Two biased qubits, and one mode with transverse coupling

With Pauli matrices X, Y, Z and an untruncated oscillator a, in units of a's quantum,
H = 0.1(X₁ + X₂) + 0.5(Z₁ + Z₂) + a†a + 0.5(X₁ + X₂)(a + a†).
Bound the ground energy E from below, by sums of squares and by constraints on the ground state's moments.

Bounds are rounded outwards (lower ones down, upper ones up). Gaps and percentages come from the printed numbers, unless stated otherwise.

H is real and commutes with the relabelling (2 → 1, 1 → 2). A Ritz state with up to 12 quanta gives E ≤ −1.48420186, which is S ≈ 0.464 below the uncoupled level at −1.020. Dropping the square A†A with A = 0.5(X₁ + X₂) + a leaves −0.5 + 0.1(X₁ + X₂) + 0.5(Z₁ + Z₂) − 0.5X₁X₂, so E ≥ −1.6621, a gap of 0.38 S.

Any other squares A†A may be dropped too, if what remains acts on the qubits alone. Letting A combine a, a† and qubit operators of the same symmetry gives −1.5035, closing 89% of that gap. Further terms in A, the best pair first, with the runners-up in brackets:
X₁X₂a and X₁X₂a†: −1.4870, 98% closed (in their place, the pair with Z₁Z₂a would reach about −1.4961 and that with Y₁Y₂a −1.4996).
(X₁a + X₂a) and (X₁a† + X₂a†): −1.4854, 99% closed (in their place, the pair with Y₁Y₂a would reach about −1.4858 and that with Z₁Z₂a −1.4858).
Y₁Y₂a and Y₁Y₂a†: −1.48461, 99.8% closed (in their place, the pair with (i(Y₁Z₂a + Z₁Y₂a)) would reach about −1.48461 and that with Z₁Z₂a −1.48461).

Pruned and rounded, such a certificate is H = R + Σ Qᵢⱼvᵢ†vⱼ, with Q positive semidefinite and given by its lower triangle:
v = (X₁ + X₂, i(Y₁ + Y₂), Z₁ + Z₂, X₁Z₂ + Z₁X₂, i(Y₁Z₂ + Z₁Y₂), a, a†, X₁X₂a, X₁X₂a†),
Q = [0.289; −0.116, 0.173; −0.009, 0.059, 0.027; 0.097, −0.046, −0.009, 0.041; −0.024, 0.028, 0.009, −0.01, 0.006; 0.227, −0.012, 0.046, 0.029, −0.001, 0.49; 0.036, −0.114, −0.046, 0.02, −0.017, −0.048, 0.085; 0.225, 0.005, 0.021, 0.104, −0.01, 0.037, −0.037, 0.405; 0.012, 0.044, 0.021, 0.002, 0.006, 0.037, −0.037, 0.048, 0.02].
Expanding reproduces H's terms with oscillators, here up to adjoints and relabelling:
X₁a: 0.227 + 0.036 + 0.225 + 0.012 = 0.5
a†a: 0.49 + 0.085 + 0.405 + 0.02 = 1
iY₁a: 0.012 − 0.114 + 0.104 − 0.002 = 0
Z₁a: 0.046 − 0.046 = 0
iX₁Y₂a: 0.021 − 0.021 = 0
X₁Z₂a: −0.005 − 0.044 + 0.029 + 0.02 = 0
iY₁Z₂a: 0.001 − 0.017 + 0.01 + 0.006 = 0
a²: −0.048 + 0.048 = 0
X₁X₂a²: 0.037 − 0.037 = 0
X₁X₂a†a: 2·0.037 − 2·0.037 = 0
What remains is R = −1.177 − 0.002(Z₁ + Z₂) − 0.332(X₁X₂ + Y₁Y₂) − 0.334Z₁Z₂, whose lowest eigenvalue gives E ≥ −1.515. This short version closes 83% of the first gap.

Allowing every A that is linear in the oscillator is the same as minimizing ⟨H⟩ over moments of degree 2 with all ⟨A†A⟩ ≥ 0, and gives −1.48437. An eigenstate also has ⟨[H, O]⟩ = 0, which that optimum violates. Of the most violated cases, these four gain most, with shares from unrounded bounds:
[H, Z₁Z₂a] = −0.5i(Y₁Z₂ + Z₁Y₂) − 0.2i(Y₁Z₂a + Z₁Y₂a) − Z₁Z₂a − i(Y₁Z₂a² + Y₁Z₂a†a + Z₁Y₂a² + Z₁Y₂a†a) has the mean 0.0017. Imposed alone, it closes under 1% of what is left.
[H, X₁a] = −0.5 − 0.5X₁X₂ − X₁a + iY₁a has the mean 8.6e-4. Imposed alone, it closes under 1% of what is left.
[H, Y₁Y₂a] = 0.5i(Y₁Z₂ + Z₁Y₂) − i(X₁Y₂a + Y₁X₂a) − Y₁Y₂a + 0.2i(Y₁Z₂a + Z₁Y₂a) + i(Y₁Z₂a² + Y₁Z₂a†a + Z₁Y₂a² + Z₁Y₂a†a) has the mean −0.0018. Imposed alone, it closes under 1% of what is left.
[H, X₁X₂a²] = −X₁a − X₂a − 2X₁X₂a² + i(X₁Y₂a² + Y₁X₂a²) has the mean −0.0017. Imposed alone, it closes under 1% of what is left.
A ground state has ⟨O†[H, O]⟩ ≥ 0 as well, since O cannot lower its energy. One case limits the fourth moment:
O = a²: ⟨X₁a†²a + X₂a†²a + 2a†²a²⟩ ≤ 0.

In the table O runs over the products whose commutator fits the degree, and ⟨Oᵢ†[H, Oⱼ]⟩ is a positive matrix.
constraints | moments | lower bound | gap/S | time
degree 2: squares | 33 | −1.48437 | 3.6e-4 | 10 ms
and [H, O] | 33 | −1.484300 | 2.1e-4 | 20 ms
and O†[H, O] | 33 | −1.484300 | 2.1e-4 | 50 ms
degree 4: squares alone | 80 | −1.48437 | 3.6e-4 | 40 ms
and O†[H, O] for O = a² | 80 | −1.484230 | 6.1e-5 | 40 ms
and [H, O] | 80 | −1.484214 | 2.6e-5 | 40 ms
and O†[H, O] | 80 | −1.48420230* | 9.5e-7 | 0.2 s
*Proved, but the solver was too inaccurate to tell whether these constraints give more.
Squares of degree 4 alone gain nothing, as their quartic terms cannot cancel. The solver's residuals are bounded with the ground state's ‖aᵏψ‖ ≤ 1, which follows from taking those powers for O. Maximizing ⟨H⟩ under the last row's constraints gives E ≤ −1.4842013 with no trial state.

With ⟨H⟩ held below the Ritz bound, the sixth row encloses these moments of the equal mixture of ground states:
moment | first row's optimum (uncertified) | proved
⟨X₁⟩ | −0.727 | [−0.7284, −0.7279]
⟨Z₁⟩ | −0.573 | [−0.5726, −0.5724]
⟨X₁a⟩ | −0.705 | [−0.7048, −0.7046]
⟨a²⟩ | 0.705 | [0.7046, 0.7048]
⟨a†a⟩ | 0.644 | [0.6432, 0.6434]